Raising a lower bound with dressed operators: the valence electrons of NaS⁻ at 3.10 Å

NaS⁻, with its nuclei 3.10 Å apart along z. We keep 8 electrons in 8 atom-centred combinations of RHF/cc-pVDZ orbitals, and freeze the other 20. They are 1 = s(S), 2 = px(S), 3 = py(S), 4 = s(Na), 5 = p(S→Na), 6 = px(Na), 7 = py(Na), 8 = pz(Na).

Let a_p and b_p remove an up and a down electron from orbital p, and E_pq = a_p†a_q + b_p†b_q. Then H = Σ h_pq E_pq + ½ Σ (pq|rs) (E_pq E_rs − δ_qr E_ps) is defined by these rounded integrals, with h_pq = h_qp and (pq|rs) = (qp|rs) = (rs|pq). Any others are set to zero. That can drop small repulsion integrals. With that and the rounding, this H is only a model of the active space. Energies are in millihartree.
h11 = −3206, h22 = −2645, h33 = −2645, h44 = −1134, h55 = −2704, h66 = −916, h77 = −916, h88 = −1037, h14 = −80, h15 = −137, h18 = −234, h26 = −35, h37 = −35, h45 = −13, h48 = −266, h58 = −113
(11|11) = 524, (11|22) = 458, (11|33) = 458, (11|44) = 155, (11|55) = 457, (11|66) = 131, (11|77) = 131, (11|88) = 153, (22|22) = 452, (22|33) = 402, (22|44) = 158, (22|55) = 408, (22|66) = 136, (22|77) = 133, (22|88) = 155, (33|33) = 452, (33|44) = 158, (33|55) = 408, (33|66) = 133, (33|77) = 136, (33|88) = 155, (44|44) = 213, (44|55) = 170, (44|66) = 178, (44|77) = 178, (44|88) = 176, (55|55) = 475, (55|66) = 139, (55|77) = 139, (55|88) = 162, (66|66) = 171, (66|77) = 151, (66|88) = 150, (77|77) = 171, (77|88) = 150, (88|88) = 165
(12|12) = 94, (13|13) = 94, (14|14) = 2, (15|15) = 88, (18|18) = 4, (23|23) = 25, (24|24) = 2, (25|25) = 28, (28|28) = 6, (34|34) = 2, (35|35) = 28, (38|38) = 6, (45|45) = 4, (46|46) = 37, (47|47) = 37, (48|48) = 34, (58|58) = 7, (67|67) = 10, (68|68) = 10, (78|78) = 10
(11|14) = 9, (11|15) = −14, (11|18) = 28, (11|45) = −13, (11|48) = 43, (11|58) = 4, (22|14) = 6, (22|15) = 14, (22|18) = 25, (22|26) = 2, (22|37) = 2, (22|45) = −6, (22|48) = 45, (22|58) = 10, (33|14) = 6, (33|15) = 14, (33|18) = 25, (33|26) = 2, (33|37) = 2, (33|45) = −6, (33|48) = 45, (33|58) = 10, (44|14) = −5, (44|15) = 19, (44|18) = −4, (44|45) = 4, (44|48) = 5, (44|58) = 15, (55|14) = 4, (55|15) = 39, (55|18) = 23, (55|26) = 2, (55|37) = 2, (55|45) = −4, (55|48) = 49, (55|58) = 16, (66|14) = −4, (66|15) = 12, (66|18) = −3, (66|45) = 2, (66|48) = 2, (66|58) = 9, (77|14) = −4, (77|15) = 12, (77|18) = −3, (77|45) = 2, (77|48) = 2, (77|58) = 9, (88|15) = 13, (88|18) = −2, (88|45) = 4, (88|48) = −4, (88|58) = 10
(12|16) = −4, (12|24) = 6, (12|25) = 12, (12|28) = 15, (12|46) = 8, (12|68) = 6, (13|17) = −4, (13|34) = 6, (13|35) = 12, (13|38) = 15, (13|47) = 8, (13|78) = 6, (14|15) = −8, (14|48) = −3, (14|58) = −2, (15|18) = −5, (15|26) = 2, (15|37) = 2, (15|45) = 7, (15|48) = 7, (15|58) = 15, (16|46) = −3, (17|47) = −3, (18|48) = 6, (24|28) = 3, (24|68) = 3, (25|28) = 3, (25|46) = 4, (25|68) = 3, (26|48) = 4, (28|46) = 7, (28|68) = 3, (34|38) = 3, (34|78) = 3, (35|38) = 3, (35|47) = 4, (35|78) = 3, (37|48) = 4, (38|47) = 7, (38|78) = 3, (45|48) = 4, (45|58) = 4, (48|58) = 6

E₀ is the lowest energy of this finite-basis H for 8 electrons with total spin 0. ⟨H⟩ is linear in the moments γ_pq = ⟨E_pq⟩ and Γ(pq|rs) = ⟨E_pq E_rs⟩ − δ_qr γ_ps, the spin-free one- and two-electron reduced density matrices (RDMs). As H is real, we can take the state to be real, with γ_pq = γ_qp and Γ(pq|rs) = Γ(rs|pq) = Γ(qp|sr). Minimizing ⟨H⟩ over all values of the moments that meet a chosen set of necessary conditions is a semidefinite program, and gives a lower bound (the variational 2-RDM method, or bootstrap).

Our operators are the excitations E_pq, the triplet excitations M_pq = √6 b_p†a_q, the singlet pairs S_pq = b_q a_p + b_p a_q, the triplet pairs T_pq = √6 a_q a_p, the hole pairs S† and T†, and c_p = √2 a_p and c†. The square roots only clear fractions. Averaging a state over all directions of its spin leaves γ and Γ unchanged, so we always do so, for trial states too. Then γ and Γ determine the averages of our operators' products. Normal ordering gives
⟨E_pq†E_rs⟩ = δ_pr γ_qs + Γ(qp|rs)
⟨S_pq†S_rs⟩ = Γ(pr|qs) + Γ(ps|qr)
⟨T_pq†T_rs⟩ = Γ(pr|qs) − Γ(ps|qr)
For holes, add 2δ_pq w_rs + 2δ_rs w_pq − δ_ps w_rq − δ_rq w_ps to each Γ(pq|rs), where w = δ − γ.

The N-representability conditions that we impose are:
- Sum rules, two for the number of electrons and one for the total spin: Σ γ_pp = 8, Σ_r Γ(pq|rr) = 7γ_pq and Σ_r Γ(pr|rq) = −2γ_pq.
- Box bounds: 0 ≤ γ_pp ≤ 2, 0 ≤ Γ(pp|qq) ≤ 4, and any other γ is within ±1 and Γ within ±2.
- ⟨A†A⟩ ≥ 0 for each single operator A above.
- The square O†O has ⟨O†O⟩ ≥ 0 for every real combination O of the operators in a chosen basis, so that their moment matrix ⟨A†B⟩ is positive semidefinite. It has a block for each type of operator, and the constant 1 counts as type E. Complete blocks give the P (S, T), Q (S†, T†) and G (E, M) conditions.

This H is small enough to diagonalize, so we do that first. To make a trial state, we take the main kets of the exact lowest state, and optimize and round their amplitudes. This trial state, which we don't normalize, gives an upper bound. In its kets, pq creates the singlet pair a_p†b_q† + a_q†b_p†, and pp creates a_p†b_p†.
ψ = 100|11 22 33 45⟩ + 45|11 22 33 44⟩ + 38|11 22 33 55⟩ − 33|11 22 33 58⟩ + 33|11 22 37 55⟩ + 33|11 26 33 55⟩ + 30|11 22 37 45⟩ + 30|11 26 33 45⟩ + 28|18 22 33 45⟩ + 19|18 22 33 55⟩ − 15|11 22 33 88⟩ − 11|14 22 33 55⟩ + 9|11 26 37 55⟩ + 8|18 22 37 55⟩ + 8|18 26 33 55⟩ + 7|18 22 33 44⟩ − 7|22 33 44 55⟩ + 7|22 33 55 88⟩ + 6|11 22 55 77⟩ + 6|11 33 55 66⟩ + 5|11 22 35 47⟩ + 5|11 22 37 44⟩ + 5|11 25 33 46⟩ + 5|11 26 33 44⟩ − 5|15 22 33 44⟩ + 5|15 22 33 48⟩ + 5|18 22 37 45⟩ + 5|18 26 33 45⟩ + 5|22 33 45 88⟩ + 4|11 22 33 48⟩ + 4|15 22 33 88⟩ − 3|11 22 33 66⟩ − 3|11 22 33 77⟩ + 3|11 26 37 45⟩ + 2|11 22 37 48⟩ + 2|11 22 45 77⟩ + 2|11 26 33 48⟩ + 2|11 33 45 66⟩ − 2|14 22 33 88⟩ − 2|15 22 37 44⟩ − 2|15 26 33 44⟩ + 2|18 26 37 55⟩ − 2|22 33 44 58⟩ + 2|22 37 55 88⟩ + 2|26 33 55 88⟩ + |18 22 35 47⟩ + |18 25 33 46⟩ + |18 26 37 45⟩ + |22 37 45 88⟩ + |26 33 45 88⟩
Its energy is U ≈ −11206.819, and its correlation energy, counted from the determinant of its most occupied natural orbitals, is 64. The orbitals hold 1.88, 1.85, 1.85, 0.82, 1.13, 0.15, 0.15 and 0.18 electrons, each rounded separately. By the gap we mean U minus the lower bound, and by a gain or loss a rise or fall of the lower bound. We also solve with complete blocks beforehand, and use that bound and E₀ to judge our progress and decide when to stop.

We start with these operators in the basis:
Complete blocks: M
The bound is then −12018.

The solver's cost grows with the size of the moment matrix, so here we add dressed operators: fixed combinations of up to 7 terms, each of which takes only one row. To find candidates, we take the matrix that each block would have if it were complete, as 1 − θ times its value at the minimizer plus θ times its value in ψ. We search it for small submatrices with a negative eigenvalue, and round the lowest eigenvectors of the most promising. There are three ways to use each: imposing only its own square, adding it to the basis as one operator, so that it can mix with the others in its block, and adding each of its terms separately. Each way includes the one before. At each step we try each candidate as one operator, and keep the one that gains most. Afterwards we compare the three ways for the winner and a random sample of the others. Choices are made before rounding, and ties or very near ties are broken arbitrarily. Gains, losses and computed bounds follow from the rounded gaps, so a very small gain or loss shows as zero. Moments, matrix entries, weights and other diagnostics are each rounded from unrounded values, so they can disagree in the last digits, or show as zero when small. Numbers are computed in floating point unless they are called proved. Proved bounds are rounded outwards, and the windows between them come from the printed numbers, as do percentages. By the minimizer we mean the optimal moments, taken near their analytic centre if they aren't unique.

The dual solution is a certificate: it writes ⟨H⟩ as the bound plus nonnegative terms, such as weighted squares. A term's slack is its value in ψ, so the slacks add up to the gap and show where the bound, or ψ, falls short. In a tight certificate, an operator's square can therefore have a large weight only if the operator nearly annihilates ψ. A certificate's split into squares isn't unique, so squares that we quote in different places can come from different splits. If a square averages to −v at the minimizer, forcing it up to zero should raise the bound by about kv²/2, where k is its stiffness. A new operator often gains more than that, since it allows other squares too. One extra solve gives the stiffness of every square: 1/k = gᵀ(∇²Φ)⁻¹g, where g is the gradient of that average with respect to the independent moments, and Φ = −μ Σ log det is the interior-point solver's barrier, summed over the blocks and scalar inequalities, at the central path's point with μ = gap/200.

Step 1. The gap is 811. We try 22 candidates, and show 5.
Terms with most slack, taking at most one from each block: the square of T23 with weight 39 has 199; the square of M48 + 0.92 M54 − 0.82 M45 − 0.56 M18 + … with weight 8.7 has 76; the square of T25 with weight 24 has 75.
The off-diagonal moments that lower the minimizer's energy most, relative to ψ, are Γ(12|12) = −1 (0.00 in ψ; coefficient 94 in ⟨H⟩, counting every term with this moment), Γ(13|13) = −1 (0.00 in ψ; coefficient 94 in ⟨H⟩), Γ(15|15) = −1 (−0.02 in ψ; coefficient 88 in ⟨H⟩) and γ48 = 0 (−0.16 in ψ; coefficient −532 in ⟨H⟩).
The minimizer has Γ(27|63) = 1.97 (0.00 in ψ; coefficient 0 in ⟨H⟩) and Γ(28|65) = 1.97 (0.00 in ψ; coefficient 0 in ⟨H⟩). For A = T26†, B = T37† and C = T58†,
⟨A†A⟩ = 6 − 3γ22 − 3γ66 + Γ(22|66) − Γ(26|62) = 0.10
⟨A†B⟩ = Γ(23|67) − Γ(27|63) = −2.96, ⟨B†B⟩ = 6 − 3γ33 − 3γ77 + Γ(33|77) − Γ(37|73) = 0.10
⟨A†C⟩ = Γ(25|68) − Γ(28|65) = −2.95, ⟨B†C⟩ = Γ(35|78) − Γ(38|75) = −2.95, ⟨C†C⟩ = 6 − 3γ55 − 3γ88 + Γ(55|88) − Γ(58|85) = 2.87
So O = A + B + 0.7C has ⟨O†O⟩ = −13, against 1.1 in ψ.
θ | O | ⟨O†O⟩ | in ψ | k | kv²/2 | gain from its square | as one operator | as separate terms
0 | E22 + E33 + E55 − E88 − 0.8 E44 − 0.8 E66 − 0.8 E77 | −29 | 15 | 2.7 | 1135 | 403 | 403 | 588
0 | S22 + S33 + S55 | −12 | 7.5 | 3.1 | 223 | 76 | 76 | 79
0 | S11 + S22 + S33 + S55 | −23 | 11 | 2.2 | 582 | 143 | 143 | 164
0 | T26† + T37† + 0.7 T14† + 0.7 T58† | −21 | 0.6 | 0.43 | 95 | 5 | 5 | 9
0 | T26† + T37† + 0.7 T58† | −13 | 1.1 | 0.58 | 49 | 1 | 1 | 4
We keep E22 + E33 + E55 − E88 − 0.8 E44 − 0.8 E66 − 0.8 E77.

Step 2. The gap is 408. We try 19 candidates, and show 5.
Slack in each block or other part of the certificate, leaving out any that rounds to zero: box bounds 3, single operators 18, E 266, M 121.
Off the diagonal, the energy is lowered most by Γ(48|55) = −0.68 (−0.17 in ψ; coefficient 98 in ⟨H⟩), Γ(22|48) = −0.82 (−0.31 in ψ; coefficient 90 in ⟨H⟩) and Γ(33|48) = −0.82 (−0.31 in ψ; coefficient 90 in ⟨H⟩).
The minimizer has Γ(48|66) = 0.79 (0.00 in ψ; coefficient 4 in ⟨H⟩), Γ(46|68) = −0.78 (0.00 in ψ; coefficient 0 in ⟨H⟩), Γ(44|66) = 0, Γ(46|64) = 0, Γ(66|88) = 0.01 and Γ(68|86) = 0.01. For O = T46 + T68,
⟨O†O⟩ = [Γ(44|66) − Γ(46|64)] + [Γ(66|88) − Γ(68|86)] + 2[Γ(46|68) − Γ(48|66)] = 0.00 + 0.00 − 3.14 = −3.14, against 0.16 in ψ.
θ | O | ⟨O†O⟩ | in ψ | k | kv²/2 | gain from its square | as one operator | as separate terms
0 | E48 − 0.9 E77 + 0.9 E84 − 0.8 E66 + 0.5 E55 + 0.4 E22 | −7.2 | 1.2 | 3.3 | 86 | 67 | 89 | 200
0 | E77 − 0.9 E48 − 0.7 E84 − 0.6 E22 | −3.5 | 0.90 | 5.4 | 33 | 21 | 49 | 116
0.7 | E48 − 0.9 E66 − 0.9 E77 + 0.6 E84 + 0.5 E55 | −5.6 | 0.31 | 5.1 | 80 | 65 | 110 | 152
0 | T46 + T68 | −3.1 | 0.16 | 5.7 | 27 | 22 | 22 | 22
0.7 | T68 + 0.9 T46 | −2.8 | 0.13 | 7.0 | 27 | 22 | 22 | 22
We keep E48 − 0.9 E66 − 0.9 E77 + 0.6 E84 + 0.5 E55.

Step 3. The gap is 298.0. We try 16 candidates, and show 5.
Terms with most slack: the square of E66 + E77 − 0.91 E55 − 0.63 E22 + … with weight 25 has 155.
Off the diagonal, the energy is lowered most by γ48 = −0.01 (−0.16 in ψ; coefficient −532 in ⟨H⟩), γ58 = 0.18 (0.01 in ψ; coefficient −226 in ⟨H⟩), Γ(12|12) = −0.35 (0.00 in ψ; coefficient 94 in ⟨H⟩) and Γ(13|13) = −0.35 (0.00 in ψ; coefficient 94 in ⟨H⟩).
The minimizer has Γ(48|48) = −0.56 (−0.04 in ψ; coefficient 34 in ⟨H⟩), Γ(46|46) = −0.43 (−0.01 in ψ; coefficient 37 in ⟨H⟩), Γ(47|47) = −0.43 (−0.01 in ψ; coefficient 37 in ⟨H⟩), Γ(44|44) = 0.10, Γ(66|66) = 0, Γ(67|67) = −0.22, Γ(68|68) = −0.27, Γ(77|77) = 0, Γ(78|78) = −0.27 and Γ(88|88) = 0.05. For O = S44 + 0.9 S88 + 0.8 S66 + 0.8 S77,
⟨O†O⟩ = 2Γ(44|44) + 1.62Γ(88|88) + 1.28Γ(66|66) + 1.28Γ(77|77) + 3.6Γ(48|48) + 3.2Γ(46|46) + 3.2Γ(47|47) + 2.88Γ(68|68) + 2.88Γ(78|78) + 2.56Γ(67|67) = 0.28 (diagonal) − 6.89 (cross terms) = −6.61, against 0.10 in ψ.
θ | O | ⟨O†O⟩ | in ψ | k | kv²/2 | gain from its square | as one operator | as separate terms
0 | E44 + 0.7 E88 − 0.6 E22 − 0.6 E33 + 0.4 E15 + 0.4 E54 | −2.4 | 1.1 | 14 | 40 | 34.6 | 83.9 | 154.3
0 | S44 + 0.9 S88 + 0.8 S66 + 0.8 S77 | −6.6 | 0.10 | 3.7 | 81 | 35.6 | 35.6 | 43.1
0 | S22† + S33† + 0.9 S55† | −5.3 | 0.20 | 8.1 | 114 | 30.9 | 30.9 | 33.2
0 | S22† + S33† + 0.9 S55† + 0.7 S11† | −7.9 | 0.16 | 5.9 | 184 | 46.7 | 46.7 | 76.8
0.7 | S22† + S33† + 0.7 S55† | −4.7 | 0.12 | 11 | 121 | 27.8 | 27.8 | 33.2
We keep E44 + 0.7 E88 − 0.6 E22 − 0.6 E33 + 0.4 E15 + 0.4 E54. To see why E44 and E33 go together, note that E44|11 22 33 45⟩ = 0.5 E33|11 22 33 45⟩. So this ket of ψ is annihilated by E44 − 0.5 E33. Its square averages to 0.27 in ψ, against 0.93 for E44 alone.

Step 4. The gap is 214.1. We try 20 candidates, and show 5.
Terms with most slack: the square of E44 + 0.78 E88 + 0.74 E66 + 0.74 E77 + … with weight 31 has 82; the square of M15 − 0.64 M88 − 0.54 M51 + 0.41 M85 + … with weight 19 has 31.
Off the diagonal, the energy is lowered most by γ48 = 0.10 (−0.16 in ψ; coefficient −532 in ⟨H⟩), γ58 = 0.30 (0.01 in ψ; coefficient −226 in ⟨H⟩) and Γ(15|15) = −0.41 (−0.02 in ψ; coefficient 88 in ⟨H⟩).
θ | O | ⟨O†O⟩ | in ψ | k | kv²/2 | gain from its square | as one operator | as separate terms
0.7 | E27 − E36 | −1.6 | 0.01 | 1.0 | 1.3 | 0.1 | 0.1 | 0.1
0 | E66 + E77 + 0.9 E48 + 0.9 E84 + 0.8 E44 − 0.5 E22 − 0.5 E33 | −4.0 | 2.9 | 2.6 | 21 | 15.9 | 32.2 | 100.5
0.7 | S22† + S33† + 0.9 S11† + 0.9 S55† | −8.4 | 0.15 | 4.6 | 162 | 49.1 | 49.1 | 65.4
0 | T26 + T37 − 0.9 T45 + 0.6 T18 + 0.4 T14 | −6.8 | 0.26 | 0.30 | 6.9 | 0.6 | 0.6 | 2.1
0 | T26† + T37† − 0.8 T45† + 0.7 T18† + 0.4 T14† | −6.8 | 0.06 | 0.31 | 7.2 | 0.7 | 0.7 | 2.6
We keep S22† + S33† + 0.9 S11† + 0.9 S55†. Since S11† puts an electron into the nearly full s(S), it nearly annihilates ψ, and its square averages to only 0.017 there.

Step 5. The gap is 165.0. We try 20 candidates, and show 6.
The minimizer has Γ(46|46) = −0.31 (−0.01 in ψ; coefficient 37 in ⟨H⟩), Γ(47|47) = −0.31 (−0.01 in ψ; coefficient 37 in ⟨H⟩), Γ(67|67) = −0.24 (0.00 in ψ; coefficient 10 in ⟨H⟩), Γ(44|44) = 0.07, Γ(66|66) = 0 and Γ(77|77) = 0. For O = S44 + S66 + S77,
⟨O†O⟩ = 2Γ(44|44) + 2Γ(66|66) + 2Γ(77|77) + 4Γ(46|46) + 4Γ(47|47) + 4Γ(67|67) = 0.14 + 0.00 + 0.00 − 1.24 − 1.24 − 0.96 = −3.30, against 0.19 in ψ.
θ | O | ⟨O†O⟩ | in ψ | k | kv²/2 | gain from its square | as one operator | as separate terms
0 | E16 − E24 − 0.7 E28 | −1.1 | 0.07 | 4.2 | 2.5 | 1.9 | 1.9 | 1.9
0.7 | E55 − 0.9 E66 − 0.9 E77 − 0.6 E26 − 0.6 E37 − 0.5 E88 | −2.3 | 0.17 | 3.6 | 10 | 9.5 | 27.7 | 68.0
0 | S44 + S66 + S77 | −3.3 | 0.19 | 3.4 | 19 | 13.1 | 13.1 | 16.4
0.7 | S66 + S88 + 0.9 S44 | −3.0 | 0.08 | 4.6 | 21 | 10.5 | 10.5 | 13.8
0.7 | S11† + 0.8 S55† − 0.3 S15† + 0.2 S45† | −0.73 | 0.019 | 27 | 7.2 | 6.1 | 7.6 | 20.2
0.7 | T45 − 0.6 T18 − 0.6 T26 − 0.6 T37 − 0.1 T14 | −1.2 | 0.02 | 1.9 | 1.4 | 0.9 | 0.9 | 1.2
We keep E55 − 0.9 E66 − 0.9 E77 − 0.6 E26 − 0.6 E37 − 0.5 E88.

Step 6. The gap is 137.3. We try 19 candidates, and show 6.
The minimizer has Γ(24|65) = 0.48 (0.00 in ψ; coefficient 0 in ⟨H⟩) and Γ(14|85) = 0.51 (0.07 in ψ; coefficient −4 in ⟨H⟩). For A = T26, B = T45 and C = T18,
⟨A†A⟩ = Γ(22|66) − Γ(26|62) = 0.06
⟨A†B⟩ = Γ(24|65) − Γ(25|64) = 0.74, ⟨B†B⟩ = Γ(44|55) − Γ(45|54) = 0.89
⟨A†C⟩ = Γ(12|86) − Γ(16|82) = −0.37, ⟨B†C⟩ = Γ(14|85) − Γ(15|84) = 0.79, ⟨C†C⟩ = Γ(11|88) − Γ(18|81) = 0.73
So O = A − 0.8B + 0.7C has ⟨O†O⟩ = −1.6, against 0.04 in ψ.
θ | O | ⟨O†O⟩ | in ψ | k | kv²/2 | gain from its square | as one operator | as separate terms
0 | E44 + E58 + 0.9 E88 − 0.7 E22 − 0.7 E33 + 0.7 E66 + 0.7 E77 | −3.5 | 2.7 | 2.8 | 17 | 14.2 | 24.5 | 68.2
0 | S44 + S66 + S77 | −4.8 | 0.19 | 3.4 | 39 | 16.9 | 16.9 | 23.9
0 | S44 + S66 + S77 + 0.8 S88 | −7.5 | 0.11 | 2.4 | 68 | 25.7 | 25.7 | 36.3
0 | T45 − 0.9 T26 − 0.9 T37 − 0.8 T18 | −3.5 | 0.05 | 0.65 | 4.0 | 2.7 | 2.7 | 3.2
0 | T26 − 0.8 T45 + 0.7 T18 | −1.6 | 0.04 | 1.5 | 1.9 | 0.6 | 0.6 | 0.6
0 | T18† − T45† + 0.8 T26† | −2.3 | 0.10 | 1.1 | 2.9 | 1.1 | 1.1 | 1.9
We keep S44 + S66 + S77 + 0.8 S88.

Step 7. The gap is 111.6. We try 5 candidates.
Slack by part: box bounds 4, single operators 16, E 34, M 56, S 1, S† 1.
Terms with most slack: the square of E44 + 0.87 E66 + 0.87 E77 + 0.84 E88 + … with weight 28 has 34; the square of M15 − 0.83 M88 − 0.74 M22 − 0.74 M33 + … with weight 32 has 19.
The minimizer has Γ(27|63) = −0.87 (0.00 in ψ; coefficient 0 in ⟨H⟩), Γ(23|67) = 0.46 (0.00 in ψ; coefficient 0 in ⟨H⟩), Γ(22|66) = 0.48, Γ(26|62) = 0.32, Γ(33|77) = 0.48 and Γ(37|73) = 0.32. For O = T26 − T37,
⟨O†O⟩ = [Γ(22|66) − Γ(26|62)] + [Γ(33|77) − Γ(37|73)] − 2[Γ(23|67) − Γ(27|63)] = 0.16 + 0.16 − 2.66 = −2.34, against 0.01 in ψ.
θ | O | ⟨O†O⟩ | in ψ | k | kv²/2 | gain from its square | as one operator | as separate terms
0 | E27 + E36 | −1.7 | 0.01 | 3.9 | 5.6 | 3.2 | 3.2 | 3.2
0 | S66 − S77 | −1.2 | 0.01 | 16 | 12 | 5.9 | 5.9 | 6.4
0 | S22† − S33† | −1.6 | 0.01 | 6.4 | 8.2 | 3.2 | 3.2 | 8.4
0 | T26 − T37 | −2.3 | 0.01 | 1.7 | 4.5 | 2.8 | 2.8 | 2.8
0 | T26† − T37† | −1.8 | 0.01 | 1.5 | 2.4 | 1.8 | 1.8 | 1.8
We keep S66 − S77.

Step 8. The gap is 105.7. We try 16 candidates, and show 6.
The minimizer has Γ(27|63) = −0.51 (0.00 in ψ; coefficient 0 in ⟨H⟩), Γ(23|67) = 0.28 (0.00 in ψ; coefficient 0 in ⟨H⟩), Γ(22|66) = 0.36, Γ(26|62) = 0.21, Γ(33|77) = 0.36 and Γ(37|73) = 0.21. For O = T26 − T37,
⟨O†O⟩ = [Γ(22|66) − Γ(26|62)] + [Γ(33|77) − Γ(37|73)] − 2[Γ(23|67) − Γ(27|63)] = 0.15 + 0.15 − 1.58 = −1.28, against 0.01 in ψ.
θ | O | ⟨O†O⟩ | in ψ | k | kv²/2 | gain from its square | as one operator | as separate terms
0 | E58 + 0.9 E44 + 0.7 E66 − 0.6 E33 − 0.6 E55 + 0.6 E77 + 0.6 E88 | −2.7 | 1.3 | 5.4 | 20 | 18.6 | 24.2 | 54.2
0.7 | E27 + E36 − 0.3 E23 | −1.1 | 0.01 | 3.3 | 2.0 | 1.9 | 1.9 | 2.0
0 | S22† − S33† | −1.2 | 0.01 | 4.6 | 3.3 | 1.4 | 1.4 | 6.2
0 | S11† + 0.9 S55† | −0.42 | 0.14 | 28 | 2.5 | 2.8 | 6.8 | 16.8
0 | T26 − T37 | −1.3 | 0.01 | 1.5 | 1.3 | 1.4 | 1.4 | 1.4
0.7 | T26† − T37† | −0.40 | 0.008 | 1.4 | 0.1 | 0.3 | 0.3 | 0.3
We keep E58 + 0.9 E44 + 0.7 E66 − 0.6 E33 − 0.6 E55 + 0.6 E77 + 0.6 E88.

Step 9. The gap is 81.5. We try 21 candidates, and show 5.
Terms with most slack: the square of E44 + 0.75 E66 + 0.75 E88 + 0.72 E77 + … with weight 42 has 23; the square of M15 − 0.74 M22 − 0.72 M33 − 0.71 M66 + … with weight 44 has 14.
The minimizer has Γ(22|22) = 0.69 (1.70 in ψ) and Γ(23|23) = 0.42 (0.00 in ψ; coefficient 25 in ⟨H⟩). For A = S22†, B = S33† and C = S26†,
⟨A†A⟩ = 4 − 4γ22 + 2Γ(22|22) = 0.25
⟨A†B⟩ = 2Γ(23|23) = 0.83, ⟨B†B⟩ = 4 − 4γ33 + 2Γ(33|33) = 0.21
⟨A†C⟩ = −2γ26 + 2Γ(22|26) = −0.09, ⟨B†C⟩ = 2Γ(23|63) = 0.19, ⟨C†C⟩ = 2 − γ22 − γ66 + Γ(22|66) + Γ(26|62) = 1.05
So O = A − B + 0.2C has ⟨O†O⟩ = −1.3, against 0.01 in ψ.
θ | O | ⟨O†O⟩ | in ψ | k | kv²/2 | gain from its square | as one operator | as separate terms
0 | E14 − 0.9 E58 | −0.48 | 0.092 | 14 | 1.6 | 1.7 | 6.1 | 6.9
0 | S88 − 0.8 S48 − 0.8 S66 | −1.2 | 0.07 | 4.1 | 3.0 | 1.7 | 3.0 | 6.5
0 | S22† − S33† | −1.2 | 0.01 | 5.1 | 3.7 | 1.7 | 1.7 | 4.4
0 | S22† − S33† + 0.2 S26† | −1.3 | 0.01 | 4.8 | 4.1 | 1.7 | 1.8 | 4.4
0 | T45† − 0.8 T37† | −0.56 | 0.21 | 1.8 | 0.3 | 0.1 | 0.1 | 0.2
We keep E14 − 0.9 E58. Note that E14|14 22 33 55⟩ = E58|11 22 33 58⟩. These kets have amplitudes −11 and −33 in ψ, so they cancel in E14 − 0.33 E58. Its square averages to 0.049 in ψ, against 0.076 for E14 alone.

Step 10. The gap is 75.4. We try 20 candidates, and show 5.
Slack by part: box bounds 1, single operators 11, E 21, M 40, S 1, S† 1.
The minimizer has Γ(34|75) = 0.54 (0.00 in ψ; coefficient 0 in ⟨H⟩), γ44 = 0.61, γ77 = 0.39, Γ(34|43) = −0.61 and Γ(57|75) = −0.39. For O = E34 − E57,
⟨O†O⟩ = [γ44 + Γ(34|43)] + [γ77 + Γ(57|75)] − 2Γ(34|75) = 0.00 + 0.00 − 1.08 = −1.08, against 0.12 in ψ.
θ | O | ⟨O†O⟩ | in ψ | k | kv²/2 | gain from its square | as one operator | as separate terms
0 | E34 − E57 | −1.1 | 0.12 | 3.7 | 2.2 | 1.2 | 1.2 | 1.3
0 | S77 + 0.9 S44 | −0.81 | 0.16 | 12 | 3.9 | 2.3 | 5.0 | 5.2
0 | S77 + 0.8 S44 − 0.6 S88 | −1.3 | 0.21 | 3.4 | 2.9 | 1.6 | 4.5 | 5.2
0.7 | S44 + S66 + S77 − 0.8 S88 − 0.4 S45 | −3.4 | 0.09 | 0.86 | 5.0 | 3.2 | 4.2 | 5.4
0.7 | T26 − 0.4 T45 − 0.4 T58 | −0.57 | 0.042 | 3.1 | 0.5 | 0.5 | 0.5 | 0.5
We keep S77 + 0.9 S44.

Step 11. The gap is 70.4. We try 21 candidates, and show 5.
The minimizer has Γ(22|22) = 0.67 (1.70 in ψ) and Γ(23|23) = 0.35 (0.00 in ψ; coefficient 25 in ⟨H⟩). For A = S33†, B = S22†, C = S55† and D = S45†,
⟨A†A⟩ = 4 − 4γ33 + 2Γ(33|33) = 0.29
⟨A†B⟩ = 2Γ(23|23) = 0.70, ⟨B†B⟩ = 4 − 4γ22 + 2Γ(22|22) = 0.24
⟨A†C⟩ = 2Γ(35|35) = −0.45, ⟨B†C⟩ = 2Γ(25|25) = 0.14, ⟨C†C⟩ = 4 − 4γ55 + 2Γ(55|55) = 0.37
⟨A†D⟩ = 2Γ(34|35) = −0.24, ⟨B†D⟩ = 2Γ(24|25) = 0.01, ⟨C†D⟩ = −2γ45 + 2Γ(45|55) = −0.07, ⟨D†D⟩ = 2 − γ44 − γ55 + Γ(44|55) + Γ(45|54) = 0.62
So O = A − 0.9B + 0.6C + 0.2D has ⟨O†O⟩ = −1.4, against 0.03 in ψ.
θ | O | ⟨O†O⟩ | in ψ | k | kv²/2 | gain from its square | as one operator | as separate terms
0 | E37 − 0.7 E54 − 0.4 E44 | −0.69 | 0.29 | 6.2 | 1.5 | 1.4 | 2.1 | 4.1
0.7 | S48 + 0.7 S44 + 0.5 S66 − 0.3 S14 + 0.3 S77 − 0.2 S45 | −0.74 | 0.022 | 6.0 | 1.6 | 1.6 | 2.3 | 4.0
0 | S33† − 0.9 S22† + 0.6 S55† + 0.2 S45† | −1.4 | 0.03 | 1.0 | 1.0 | 0.4 | 1.9 | 13.1
0.7 | S33† − 0.9 S22† + 0.5 S55† + 0.2 S45† | −1.3 | 0.03 | 1.3 | 1.1 | 0.5 | 1.8 | 13.1
0 | T47 + 0.4 T34 | −0.43 | 0.086 | 21 | 1.9 | 1.6 | 1.6 | 1.7
We keep S48 + 0.7 S44 + 0.5 S66 − 0.3 S14 + 0.3 S77 − 0.2 S45. Note that S44|11 22 33 44⟩ = S45|11 22 33 45⟩. These kets have amplitudes 45 and 100 in ψ, so they cancel in S44 − 0.45 S45. Its square averages to 0.049 in ψ, against 0.22 for S44 alone.

Step 12. The gap is 68.1. We try 22 candidates, and show 4.
The minimizer has Γ(48|77) = 0.20 (0.00 in ψ; coefficient 4 in ⟨H⟩), Γ(47|78) = −0.16 (0.00 in ψ; coefficient 0 in ⟨H⟩), Γ(44|77) = 0, Γ(47|74) = 0, Γ(77|88) = 0 and Γ(78|87) = 0. For O = T47 + T78,
⟨O†O⟩ = [Γ(44|77) − Γ(47|74)] + [Γ(77|88) − Γ(78|87)] + 2[Γ(47|78) − Γ(48|77)] = 0.00 + 0.00 − 0.72 = −0.72, against 0.16 in ψ.
θ | O | ⟨O†O⟩ | in ψ | k | kv²/2 | gain from its square | as one operator | as separate terms
0.7 | E37 − 0.7 E26 + 0.7 E58 + 0.4 E22 + 0.4 E48 − 0.3 E44 − 0.2 E33 | −1.1 | 0.09 | 1.6 | 1.0 | 0.8 | 2.2 | 16.4
0.7 | E56 + 0.8 E28 + 0.6 E46 − 0.5 E16 | −0.63 | 0.022 | 2.7 | 0.5 | 0.6 | 0.6 | 0.7
0 | S11† + 0.9 S22† | −0.52 | 0.021 | 21 | 2.8 | 2.5 | 2.6 | 12.4
0 | T47 + T78 | −0.72 | 0.16 | 1.3 | 0.3 | 0.3 | 0.3 | 0.3
We keep S11† + 0.9 S22†.

Step 13. The gap is 65.5. We try 21 candidates, and show 6.
The minimizer has Γ(22|22) = 1.04 (1.70 in ψ), Γ(23|23) = 0.30 (0.00 in ψ; coefficient 25 in ⟨H⟩), Γ(33|33) = 1.43 (1.70 in ψ), γ22 = 1.46 and γ33 = 1.65. For O = S22† − S33†,
⟨O†O⟩ = [4 − 4γ22 + 2Γ(22|22)] + [4 − 4γ33 + 2Γ(33|33)] − 4Γ(23|23) = 0.24 + 0.26 − 1.20 = −0.70, against 0.008 in ψ.
θ | O | ⟨O†O⟩ | in ψ | k | kv²/2 | gain from its square | as one operator | as separate terms
0 | S77 + 0.9 S44 − 0.9 S48 + 0.8 S88 − 0.4 S37 − 0.3 S45 | −0.49 | 0.058 | 6.6 | 0.8 | 0.6 | 1.3 | 2.1
0.7 | S77 + 0.9 S44 + 0.8 S88 − 0.7 S48 − 0.5 S37 − 0.2 S45 + 0.1 S33 | −0.48 | 0.021 | 7.8 | 0.9 | 0.7 | 1.2 | 2.2
0 | S22† − S33† | −0.70 | 0.008 | 2.9 | 0.7 | 0.3 | 4.0 | 9.8
0.7 | S33† + 0.7 S55† − 0.6 S22† + 0.5 S11† + 0.2 S45† | −1.4 | 0.03 | 5.9 | 5.8 | 4.3 | 8.5 | 10.2
0 | S11† + S33† + 0.9 S55† | −1.3 | 0.14 | 8.4 | 7.1 | 5.8 | 9.8 | 9.8
0.7 | T25† + 0.8 T12† + 0.5 T24† | −0.88 | 0.052 | 3.2 | 1.2 | 1.0 | 1.0 | 2.0
We keep S11† + S33† + 0.9 S55†.

Step 14. The gap is 55.7. We try 21 candidates, and show 5.
Off the diagonal, the energy is lowered most by γ48 = −0.07 (−0.16 in ψ; coefficient −532 in ⟨H⟩), γ58 = 0.15 (0.01 in ψ; coefficient −226 in ⟨H⟩) and Γ(15|51) = −1.33 (−1.06 in ψ; coefficient 88 in ⟨H⟩).
The minimizer has Γ(22|22) = 0.66 (1.70 in ψ), Γ(12|52) = −0.16 (0.00 in ψ; coefficient 24 in ⟨H⟩), γ11 = 1.83, γ22 = 1.31, γ55 = 1.50, Γ(11|55) = 2.66 and Γ(15|51) = −1.33. For O = S15† + 0.9 S22†,
⟨O†O⟩ = [2 − γ11 − γ55 + Γ(11|55) + Γ(15|51)] + 0.81[4 − 4γ22 + 2Γ(22|22)] + 3.6Γ(12|52) = 0.00 + 0.06 − 0.58 = −0.52, against 0.033 in ψ.
θ | O | ⟨O†O⟩ | in ψ | k | kv²/2 | gain from its square | as one operator | as separate terms
0.7 | E37 − 0.7 E26 + 0.7 E58 + 0.4 E22 + 0.4 E48 − 0.3 E44 − 0.2 E33 | −1.2 | 0.09 | 1.8 | 1.3 | 1.2 | 2.3 | 16.6
0 | S15† + 0.9 S22† | −0.52 | 0.033 | 14 | 1.9 | 1.0 | 3.0 | 3.0
0.7 | S15† + 0.9 S22† + 0.1 S26† + 0.1 S58† | −0.54 | 0.010 | 14 | 2.0 | 1.1 | 3.4 | 4.1
0 | T47 + 0.6 T78 + 0.4 T34 | −0.84 | 0.092 | 3.5 | 1.2 | 1.3 | 1.3 | 2.0
0.7 | T25† + 0.8 T12† + 0.4 T24† + 0.2 T16† | −0.89 | 0.042 | 4.3 | 1.7 | 1.2 | 1.2 | 2.4
We keep S15† + 0.9 S22† + 0.1 S26† + 0.1 S58†. Note that S15†|18 22 33 45⟩ = −S58†|11 22 33 45⟩ and S15†|15 22 33 48⟩ = 2 S58†|11 22 33 45⟩. In ψ, |18 22 33 45⟩, |15 22 33 48⟩ and |11 22 33 45⟩ have amplitudes 28, 5 and 100, so they cancel in S15† + 0.18 S58†. Its square averages to 0.0053 in ψ, against 0.029 for S15† alone.

Step 15. The gap is 52.3. We try 21 candidates, and show 5.
Terms with most slack: the square of E44 + 0.77 E66 + 0.73 E77 + 0.72 E88 + … with weight 48 has 14; the square of M14 − 0.98 M58 + 0.59 M18 − 0.5 M55 + … with weight 6.5 has 5.
The minimizer has Γ(27|63) = −0.20 (0.00 in ψ; coefficient 0 in ⟨H⟩) and Γ(23|72) = −0.11 (−0.41 in ψ; coefficient 0 in ⟨H⟩). For A = E36, B = E27 and C = E23,
⟨A†A⟩ = γ66 + Γ(36|63) = 0
⟨A†B⟩ = Γ(27|63) = −0.20, ⟨B†B⟩ = γ77 + Γ(27|72) = 0.14
⟨A†C⟩ = Γ(23|63) = 0.08, ⟨B†C⟩ = γ37 + Γ(23|72) = 0.30, ⟨C†C⟩ = γ33 + Γ(23|32) = 0.67
So O = A + 0.9B − 0.4C has ⟨O†O⟩ = −0.42, against 0.015 in ψ.
θ | O | ⟨O†O⟩ | in ψ | k | kv²/2 | gain from its square | as one operator | as separate terms
0 | E37 − 0.6 E44 − 0.6 E54 + 0.4 E22 − 0.2 E18 − 0.1 E26 | −0.74 | 0.15 | 5.9 | 1.6 | 1.4 | 1.9 | 14.8
0 | E36 + 0.9 E27 − 0.4 E23 | −0.42 | 0.015 | 4.2 | 0.4 | 0.3 | 0.3 | 0.3
0.7 | E37 − 0.6 E44 − 0.5 E18 + 0.4 E22 − 0.3 E26 − 0.3 E54 − 0.3 E88 | −0.76 | 0.049 | 6.1 | 1.8 | 1.7 | 3.0 | 15.2
0.7 | E36 + 0.9 E27 − 0.3 E23 | −0.40 | 0.009 | 4.3 | 0.3 | 0.3 | 0.3 | 0.3
0 | T25† + 0.4 T24† | −0.32 | 0.048 | 19 | 1.0 | 1.0 | 1.0 | 1.8
We keep E37 − 0.6 E44 − 0.5 E18 + 0.4 E22 − 0.3 E26 − 0.3 E54 − 0.3 E88. Note that E37|11 22 37 55⟩ = E54|11 22 33 45⟩. These kets have amplitudes 33 and 100 in ψ, so they cancel in E37 − 0.33 E54. Its square averages to 0.10 in ψ, against 0.30 for E37 alone.

Step 16. The gap is 49.3. We try 19 candidates, and show 6.
Slack by part: box bounds 0.4, single operators 5.1, E 14.4, M 25.8, S 1.8, S† 1.8.
The minimizer has Γ(22|22) = 0.95 (1.70 in ψ), Γ(23|23) = 0.27 (0.00 in ψ; coefficient 25 in ⟨H⟩), Γ(33|33) = 1.37 (1.70 in ψ), γ22 = 1.42 and γ33 = 1.66. For O = S33† − 0.9 S22†,
⟨O†O⟩ = [4 − 4γ33 + 2Γ(33|33)] + 0.81[4 − 4γ22 + 2Γ(22|22)] − 3.6Γ(23|23) = 0.10 + 0.18 − 0.97 = −0.69, against 0.008 in ψ.
θ | O | ⟨O†O⟩ | in ψ | k | kv²/2 | gain from its square | as one operator | as separate terms
0 | E56 − 0.6 E24 + 0.5 E46 | −0.62 | 0.037 | 10 | 1.9 | 1.8 | 1.8 | 2.1
0.7 | E56 − 0.6 E24 + 0.6 E46 | −0.66 | 0.033 | 9.1 | 2.0 | 1.8 | 1.8 | 2.1
0 | S66 + 0.8 S44 − 0.8 S48 + 0.6 S77 − 0.4 S45 + 0.4 S58 | −0.54 | 0.12 | 6.5 | 0.9 | 0.9 | 1.7 | 2.6
0.7 | S66 − 0.9 S48 + 0.8 S44 + 0.6 S77 + 0.4 S58 − 0.2 S45 | −0.50 | 0.023 | 7.6 | 1.0 | 0.8 | 1.5 | 2.6
0 | S33† − 0.9 S22† | −0.69 | 0.008 | 7.0 | 1.7 | 1.4 | 1.8 | 1.8
0 | T25† − 0.3 T56† | −0.21 | 0.047 | 81 | 1.8 | 1.9 | 1.9 | 2.0
We keep T25† − 0.3 T56†.

Step 17. The gap is 47.4. We try 21 candidates, and show 6.
The minimizer has Γ(24|65) = 0.41 (0.00 in ψ; coefficient 0 in ⟨H⟩), Γ(56|65) = −0.27 (−0.09 in ψ; coefficient 0 in ⟨H⟩), γ44 = 0.73, γ66 = 0.27 and Γ(24|42) = −0.32. For O = E56 − 0.6 E24,
⟨O†O⟩ = [γ66 + Γ(56|65)] + 0.36[γ44 + Γ(24|42)] − 1.2Γ(24|65) = 0.00 + 0.15 − 0.49 = −0.34, against 0.083 in ψ.
θ | O | ⟨O†O⟩ | in ψ | k | kv²/2 | gain from its square | as one operator | as separate terms
0 | E56 − 0.6 E24 | −0.34 | 0.083 | 13 | 0.8 | 0.8 | 0.8 | 1.1
0.7 | E56 − 0.6 E24 + 0.6 E46 + 0.5 E28 + 0.3 E25 | −0.93 | 0.022 | 3.0 | 1.3 | 1.1 | 1.1 | 2.0
0.7 | S48 − S66 − 0.9 S44 − 0.8 S77 − 0.4 S58 + 0.2 S45 | −0.64 | 0.021 | 5.3 | 1.1 | 1.0 | 1.8 | 2.7
0.7 | S22† − 0.9 S33† + 0.4 S55† + 0.2 S26† + 0.1 S45† | −1.1 | 0.02 | 2.8 | 1.7 | 1.4 | 2.1 | 3.4
0 | T26 − 0.5 T45 + 0.1 T14 | −0.44 | 0.049 | 8.1 | 0.8 | 0.9 | 0.9 | 1.1
0.7 | T25† + 0.6 T12† + 0.5 T24† | −0.52 | 0.047 | 4.7 | 0.6 | 0.7 | 0.9 | 1.1
We keep S22† − 0.9 S33† + 0.4 S55† + 0.2 S26† + 0.1 S45†.

Step 18. The gap is 45.3. We try 22 candidates, and show 5.
θ | O | ⟨O†O⟩ | in ψ | k | kv²/2 | gain from its square | as one operator | as separate terms
0 | S66 + 0.9 S44 − 0.9 S48 + 0.8 S77 + 0.5 S58 − 0.4 S45 | −0.64 | 0.12 | 4.2 | 0.9 | 0.7 | 1.6 | 2.3
0.7 | S46 + 0.8 S68 − 0.2 S24 | −0.19 | 0.009 | 24 | 0.4 | 0.4 | 0.4 | 1.2
0.7 | S11† + 0.7 S33† + 0.5 S55† + 0.3 S14† + 0.3 S45† + 0.1 S44† − 0.04 S88† | −0.11 | 0.016 | 110 | 0.7 | 0.5 | 2.2 | 3.2
0 | T47 + 0.3 T34 | −0.21 | 0.032 | 40 | 0.9 | 0.4 | 0.4 | 0.4
0.7 | T26 + 0.7 T37 − 0.5 T45 | −0.51 | 0.015 | 0.94 | 0.1 | 0.0 | 0.0 | 0.2
We keep S11† + 0.7 S33† + 0.5 S55† + 0.3 S14† + 0.3 S45† + 0.1 S44† − 0.04 S88†.

With 18 dressed operators, the bound is −11249.9 and the gap is 43.1. We stop here to keep the program small. The operators' squares alone would leave a gap of 183.0, and their separate terms (36 operators) would leave 24.77.
For comparison, a greedy search with up to 18 plain operators, which also adds many operators at once and prunes them, picks these, with the gap after each: S11†, S22†, S33† and S55† → 585; E48, E55, E66 and E77 → 429; E44 → 329; E88 → 189.0; the constant → 87.5; E54 → 68.7; E81 → 62.7; S15† → 58.0; S44, S66, S77 and S88 → 46.8.

Completing every block, which gives all of P, Q and G, would leave a gap of 6.97. Adding the T1 and T2 conditions as well, ⟨O†O + OO†⟩ ≥ 0 for every cubic O, would leave 3.51.

The sum-of-squares certificate for the conditions that we chose, rounded to rational numbers and verified in exact arithmetic, proves E₀ ≥ −11249.9. These are some of its main squares:
weight | operator | slack
99 | M88 + 0.93 M77 + 0.92 M66 + 0.91 M22 + … | 2.3
83 | M14 + 0.17 M84 + 0.16 M44 + 0.14 M54 + … | 1.1
82 | M18 − 0.13 M66 − 0.13 M77 − 0.13 M22 + … | 1.1
33 | M58 + 0.2 M54 − 0.19 M55 + 0.13 M48 + … | 2.3
10 | M12 + 0.51 M52 + 0.41 M46 + 0.3 M86 + … | 1.9
6.0 | M13 + 0.51 M47 + 0.39 M53 + 0.34 M87 + … | 0.7
The sum M22 + M66 is √6 times the spin-lowering operator of px(S) and px(Na) together, whose spins largely cancel: its square averages to 0.015 in ψ, against 0.45 for M66 alone.

With the trial state, we have proved −11249.9 ≤ E₀ ≤ −11206.8, a window of 43.1, or 67% of ψ's correlation energy. Our earlier diagonalization gave E₀ ≈ −11209.4, so the lower bound is off by 40.5 and the upper by 2.6.